Casimir bounds for Mn₁₂ as a 12-site fragment of the body-centred cubic lattice

All 12 sites are Mn²⁺ (s = 5/2). H = Σ J Sᵢ·Sⱼ over 20 bonds (model values, cm⁻¹):
J = 3 on 1–3, 1–4, 2–3, 2–4, 3–5, 3–6, 3–7, 3–8, 4–7, 4–8, 4–9, 4–10, 5–11, 6–11, 7–11, 7–12, 8–11, 8–12, 9–12, 10–12
Bound E₀, the lowest of its 2.2×10⁹ energies, by splitting H into solvable pieces.

Bounds, including those in the coupled state's steps, are rounded outwards (lower ones down, upper ones up). Gaps, the slack and its shares come from the printed numbers.

If H is a sum of pieces, E₀ is at least the sum of their lowest eigenvalues. S(A) sums the spins on the sites A, so S(A)² = Σ s(s+1) + 2Σ Sᵢ·Sⱼ. Two such spins of sizes a and b, coupled to c (written a ⊗ b → c), have S(A)·S(B) = [c(c+1) − a(a+1) − b(b+1)]/2. Images are under the 32 symmetries generated by (7 8), (1 2), (9 10), (5 6) and (3 4)(5 9)(6 10)(11 12).

Minimizing each bond, E₀ ≥ −20×3×(5/2)×(5/2 + 1) = −525. That would need S₃·S(1,2,5,6,7,8) = −6×8.75 = −52.5, below its minimum −40.

A star is a site with some of its neighbours. A linear program shares the couplings among stars:
  3 S₃·S(1,2,5,6,7,8) ≥ −3×(5/2)×(15 + 1) = −120; likewise S₄·S(1,2,7,8,9,10)
  3 S₁₁·S(5,6,7,8) ≥ −3×(5/2)×(10 + 1) = −82.5; likewise S₁₂·S(7,8,9,10)
So E₀ ≥ −2×120 − 2×82.5 = −405. Bicliques such as S(3,4)·S(1,2,7,8) gain nothing.

Any state's mean energy bounds E₀ from above. A collinear state with 3, 4, 11, 12 down satisfies every bond and gives −20×18.75 = −375. In a coupled state Sᵢ acts as gᵢS(A) (projection theorem), with g = 1 at first. Joining A to B adds the energy K times the product S(A)·S(B), where K = Σ J gᵢgⱼ over the bonds between them:
  Align S(1,2) to 5: g = 1/2.
  Align S(4,12) to 5: g = 1/2.
  Align S(5,6,7,8) to 10: g = 1/4.
  Align S(9,10) to 5: g = 1/2.
  S(5,6,7,8) with S₁₁, 10 ⊗ 5/2 → 15/2: product (63.75 − 110 − 8.75)/2 = −27.5, K = 4×3×(1/4) = 3, energy −82.5; g scales by (110 − 27.5)/63.75 = 22/17 and −5/17.
  S(1,2) with S(5,6,7,8,11), 5 ⊗ 15/2 → 25/2: product (168.75 − 30 − 63.75)/2 = 37.5, K = 0, energy 0; g scales by (30 + 37.5)/168.75 = 2/5 and 3/5.
  S(1,2,5,6,7,8,11) with S₃, 25/2 ⊗ 5/2 → 10: product (110 − 168.75 − 8.75)/2 = −33.75, K = 2×3×(1/5) + 4×3×(33/170) = 60/17, energy −2025/17; g scales by (168.75 − 33.75)/110 = 27/22 and −5/22.
  S(1,2,3,5,6,7,8,11) with S(9,10), 10 ⊗ 5 → 15: product (240 − 110 − 30)/2 = 50, K = 0, energy 0; g scales by (110 + 50)/240 = 2/3 and 1/3.
  S(1,2,3,5…11) with S(4,12), 15 ⊗ 5 → 10: product (110 − 240 − 30)/2 = −80, K = 2×3×(9/55)×(1/2) + 4×3×(27/170)×(1/2) + 4×3×(1/6)×(1/2) = 457/187, energy < −195.508.
So E₀ ≤ −82.5 − 2025/17 − 195.508 < −397.12, with S = 10.

method | certified E₀ | relative gap to −401.50
20 bonds | ≥ −525.00 | 31%
+ 164 stars | ≥ −405.00 | 0.87%
+ 41 bicliques | ≥ −405.00 | 0.87%
+ mixtures of S(A)², S(B)², S(A)·S(B) on pairs, ≤ 6 connected sites, stars or bicliques (0.2 s) | ≥ −405.00 | 0.87%
SDP, ⟨O†O⟩ ≥ 0 for O linear in the spins (19 moments, <0.1 s) | ≥ −525.01 | 31%
SDP, O quadratic (364 moments, 0.4 s) | ≥ −401.64 | 0.035%
collinear | ≤ −375.00 | 6.6%
coupled | ≤ −397.12 | 1.1%
matrix-product state (80 multiplets kept, S = 10, 4 s) | ≤ −401.50 | 0

Uncertified ⟨Sᵢ·Sⱼ⟩, averaged over images, in the matrix-product state (coupled state in brackets): −6.66 (−6.65) on 1–3, −6.66 (−6.61) on 3–5, −6.54 (−6.45) on 3–7, −6.93 (−6.77) on 5–11, −6.67 (−6.61) on 7–11. The last split's slack, −401.5 + 405 = 3.5, divides among its pieces by how far their means in that state (from unrounded correlations) exceed their minima:
piece | mean | minimum | share with images
3 S₁₁·S(5,6,7,8) | −81.62 | −82.5 | 50%
3 S₃·S(1,2,5,6,7,8) | −119.14 | −120 | 49%
Rounding makes the shares total 99%.